Width of the third band of the optical superlattice cos 2x − 1.5 cos 6x − 2 cos 10x

An atom on the infinite line has H = −d²/dx² + V with V = cos 2x − 1.5 cos 6x − 2 cos 10x, of period π, in recoil units. Bound the width of band 3, counting the lowest as 1.

Bounds are rounded outwards (lower ones down, upper ones up). Percentages, and bounds on the width for this V, come from the printed numbers.

V is even, so by Floquet theory gap n lies between the levels aₙ and bₙ that grow out of cos nx and sin nx. Band 3 runs from max(a₂, b₂) to min(a₃, b₃), and bounding all four as below shows that these are a₂ and a₃. Subdividing the period proves V ≥ v = −3.4, against −4.5 from the amplitudes alone.

a₂ is the second level among 1, cos 2x, cos 4x, …, where
V × 1 = cos 2x − 1.5 cos 6x − 2 cos 10x
V cos 2x = 0.5 − 0.25 cos 4x − 1.75 cos 8x − cos 12x
V cos 4x = −0.25 cos 2x − 0.5 cos 6x − 0.75 cos 10x − cos 14x
Twice the mean of f(H − E)g, for f and g up to cos 4x, is the matrix

  [−2E, 1, 0]
  [1, 4 − E, −0.25]
  [0, −0.25, 16 − E]

At E = 4.12 its pivots in Gaussian elimination (exact in sign) are −8.24, 0.00136 and −34.1. As two are negative, min–max gives a₂ < 4.12. On the omitted waves H − E ≥ q² + v − E, where q ≥ 6 is the wave number. So the Schur complement is at least the matrix minus Σ uuᵀ/(q² + v − E), with u each wave's column of couplings. For the lower bound take E = 4.05:

omitted | u | denominator
cos 6x | (−1.5, 0, −0.5) | 36 − 3.4 − 4.05 = 28.55
cos 8x | (0, −1.75, 0) | 64 − 3.4 − 4.05 = 56.55
cos 10x | (−2, 0, −0.75) | 100 − 3.4 − 4.05 = 92.55
cos 12x | (0, −1, 0) | 144 − 3.4 − 4.05 = 136.55
cos 14x | (0, 0, −1) | 196 − 3.4 − 4.05 = 188.55

The entries that change are
(1, 1): −8.1 − 2.25/28.55 − 4/92.55 ≈ −8.22203
(1, 3): 0 − 0.75/28.55 − 1.5/92.55 ≈ −0.04248
(2, 2): −0.05 − 3.0625/56.55 − 1/136.55 ≈ −0.11148
(3, 3): 11.95 − 0.25/28.55 − 0.5625/92.55 − 1/188.55 ≈ 11.92986

The pivots become −8.22, 0.0101 and 5.51. As only one is negative, a₂ ≥ 4.05.

a₃ is the second level among cos x, cos 3x, cos 5x, …, where
V cos x = 0.5 cos x + 0.5 cos 3x − 0.75 cos 5x − 0.75 cos 7x − cos 9x − cos 11x
V cos 3x = 0.5 cos x − 0.75 cos 3x + 0.5 cos 5x − cos 7x − 0.75 cos 9x − cos 13x
V cos 5x = −0.75 cos x + 0.5 cos 3x − cos 5x + 0.5 cos 7x − 0.75 cos 11x − cos 15x
Up to cos 5x the matrix is

  [1.5 − E, 0.5, −0.75]
  [0.5, 8.25 − E, 0.5]
  [−0.75, 0.5, 24 − E]

At E = 8.28 its pivots are −6.78, 0.00687 and −13.0. As two are negative, a₃ < 8.28. For the lower bound take E = 8.22:

omitted | u | denominator
cos 7x | (−0.75, −1, 0.5) | 49 − 3.4 − 8.22 = 37.38
cos 9x | (−1, −0.75, 0) | 81 − 3.4 − 8.22 = 69.38
cos 11x | (−1, 0, −0.75) | 121 − 3.4 − 8.22 = 109.38
cos 13x | (0, −1, 0) | 169 − 3.4 − 8.22 = 157.38
cos 15x | (0, 0, −1) | 225 − 3.4 − 8.22 = 213.38

The entries that change are
(1, 1): −6.72 − 0.5625/37.38 − 1/69.38 − 1/109.38 ≈ −6.758604
(1, 2): 0.5 − 0.75/37.38 − 0.75/69.38 ≈ 0.469126
(1, 3): −0.75 + 0.375/37.38 − 0.75/109.38 ≈ −0.746825
(2, 2): 0.03 − 1/37.38 − 0.5625/69.38 − 1/157.38 ≈ −0.011214
(2, 3): 0.5 + 0.5/37.38 ≈ 0.513376
(3, 3): 15.78 − 0.25/37.38 − 0.5625/109.38 − 1/213.38 ≈ 15.763483

The pivots become −6.76, 0.0213 and 5.87. As only one is negative, a₃ ≥ 8.22.

So 4.1 ≤ a₃ − a₂ ≤ 4.23. With other numbers of waves in each sector:

waves | a₂ | a₃ | uncertainty/width | time
2 | [4.052, 4.122] | [8.226, 8.287] | 3.1% | 3 ms
3 | [4.054, 4.117] | [8.227, 8.275] | 2.7% | 2 ms
4 | [4.054, 4.116] | [8.230, 8.247] | 1.9% | 2 ms
5 | [4.0578, 4.0657] | [8.2308, 8.2375] | 0.35% | 2 ms
6 | [4.0578, 4.0651] | [8.2308, 8.2375] | 0.34% | 2 ms
7 | [4.058046, 4.058059] | [8.2310214, 8.2310274] | 0.00046% | 2 ms

The width therefore lies in [4.1729624, 4.1729814], about 83% of the free value 9 − 4.

A band's Wannier function is centred on x = 0 if its two edges have the same parity, and on π/2 otherwise (Kohn, Zak). Certified with up to 24 waves, and rounded outwards:

band | bottom | top | centre
1 | a₀ ≥ −0.173 | b₁ ≤ 0.418 | π/2
2 | a₁ ≥ 1.407 | b₂ ≤ 3.863 | π/2
3 | a₂ ≥ 4.058 | a₃ ≤ 8.232 | 0
4 | b₃ ≥ 9.723 | a₄ ≤ 15.981 | π/2
5 | b₄ ≥ 16.005 | a₅ ≤ 24.020 | π/2

Changing one amplitude:

amplitude of cos 10x | width of band 3
2 | [4.13, 4.14]
0 | [4.16, 4.17]
−1 | [4.16, 4.17]
−2 | [4.17, 4.18]
−4 | [4.17, 4.18]
−6 | [4.15, 4.16]